Band bottom of a hexagonal array of quantum dots with plane group p6mm

A particle in the infinite continuum has H = −∇²/(4π²) + V. The cell is spanned by two unit vectors 120° apart. With centres in fractional coordinates, V = −1 in discs of radius 0.15 centred at (1/3, 2/3) and (2/3, 1/3); V = −2 in a disc of radius 0.31 centred at (0, 0); and V = 0 elsewhere. Bound its least energy E₀.

Bounds are rounded outwards (lower ones down, upper ones up), and each term in a sum's upper bound is rounded up. Percentage widths come from the printed numbers.

The discs fill f = 2×π×0.15²/(√3/2) ≈ 0.163242 and π×0.31²/(√3/2) ≈ 0.348612 of the cell. So ⟨V⟩ ≈ −0.86047, its variance is σ² ≈ 0.8173, and −2 ≤ E₀ ≤ −0.860. Wave vectors are listed in the reciprocal basis, so exp(2πi G·r) is periodic for integers G = (h, j), and |G|² = (4/3)[h² + hj + j²]. The ground state is periodic, and every wave but the constant has kinetic energy t = |G|² ≥ 4/3. Temple's bound is ⟨V⟩ − σ²/(4/3 − 2 − ⟨V⟩) ≥ −5.08, no better than min V. Capping all those t at 4/3 lowers H to 4/3 + V minus 4/3 times the projector on the constant. So E is a lower bound if 4/3 + V − E is positive, with harmonic mean at least 4/3. At E = −1.398 that mean is 1/(0.163242/(4/3 + 0.398) + 0.348612/(4/3 − 0.602) + 0.488146/(4/3 + 1.398)) ≈ 1.3339.

The Fourier coefficients are V(G) = Σ V f F S, where F = 2J₁(x)/x at x = 2π|G| × radius, and S is the mean of exp(−2πi G·r) over the centres. Let w sum |V(G)|² over a set of equivalent G, so that by Parseval the w total σ². Off the constant, H ≥ t − 2, so by the Schur complement any E below −2/3 with Σ w/(t − 2 − E) ≤ ⟨V⟩ − E is a lower bound. Try E = −1.461, with F and w calculated from unrounded values:

G | count | t | x | F | S | w | w/(t − 0.539) ≤
(1, 0) | 6 | 4/3 | 1.09, 2.25 | 0.859, 0.488 | −0.5, 1 | 0.4373 | 0.5506
(1, 1) | 6 | 4 | 1.88, 3.90 | 0.617, −0.013 | 1, 1 | 0.05033 | 0.0146
(2, 0) | 6 | 16/3 | 2.18, 4.50 | 0.514, −0.103 | −0.5, 1 | 0.07718 | 0.0161
(2, 1) | 12 | 28/3 | 2.88, 5.95 | 0.266, −0.096 | −0.5, 1 | 0.09451 | 0.0108
(3, 0) | 6 | 12 | 3.26, 6.75 | 0.144, −0.024 | 1, 1 | 0.000273 | 0.0001
(2, 2) | 6 | 16 | 3.77, 7.79 | 0.013, 0.051 | 1, 1 | 0.00862 | 0.0006
(3, 1) | 12 | 52/3 | 3.92, 8.11 | −0.019, 0.061 | −0.5, 1 | 0.02354 | 0.0015
(4, 0) | 6 | 64/3 | 4.35, 9.00 | −0.087, 0.055 | −0.5, 1 | 0.0122 | 0.0006

The remaining 0.113, or 14% of σ², has t ≥ 76/3 and adds at most 0.0046. The total, 0.5995, is under ⟨V⟩ − E ≥ 0.6005, so E₀ ≥ −1.461, which is worse than −1.398.

Now keep all waves below t = Λ, and write [g] for a function's matrix in them. Schur's bound subtracts ([V²] − [V]²)/(Λ − 2 − E) from [V]. Capping the kinetic energy at Λ replaces [V] by [1/(Λ + V − E)]⁻¹ − Λ + E, since a positive g is at least [1/g]⁻¹. Either way, E is a lower bound if t plus that matrix has no eigenvalue below E.

waves | Λ | Ritz (upper) | Schur | capped | width/(⟨V⟩ − E₀) | time
1 | 4/3 | −0.86 | −1.68 | −1.40 | 129% | 4 ms
7 | 4 | −1.252 | −1.338 | −1.313 | 15% | 5 ms
19 | 28/3 | −1.269 | −1.292 | −1.289 | 4.8% | 5 ms
73 | 28 | −1.2792 | −1.2820 | −1.2819 | 0.64% | 12 ms
199 | 76 | −1.27986 | −1.28050 | −1.28049 | 0.15% | 48 ms
595 | 676/3 | −1.28004 | −1.28017 | −1.28017 | 0.031% | 0.6 s

So −1.28017 ≤ E₀ ≤ −1.28004. From 73 waves on, the width falls about as Λ^−1.5. The Ritz state has kinetic energy 0.36, and 3.2% and 81% of its weight in the two sets of discs, which fill 16% and 35%.

Second-order perturbation theory has Σw/t ≈ 0.3280 + 0.0126 + 0.0145 + 0.0101 + 2×10⁻⁵ + 0.0005 + 0.0014 + 0.0006, plus at most 0.0045. Its energy, in [−1.233, −1.228], is provably too high.

At other strengths:

V scaled by | ⟨V⟩ | capped, one wave | E₀ from 199 waves
−1 | 0.860 | 0.435 | [0.6134, 0.6143]
0.25 | −0.215 | −0.255 | [−0.2403, −0.2402]
1 | −0.860 | −1.398 | [−1.28049, −1.27986]
4 | −3.442 | −7.198 | [−6.9205, −6.9169]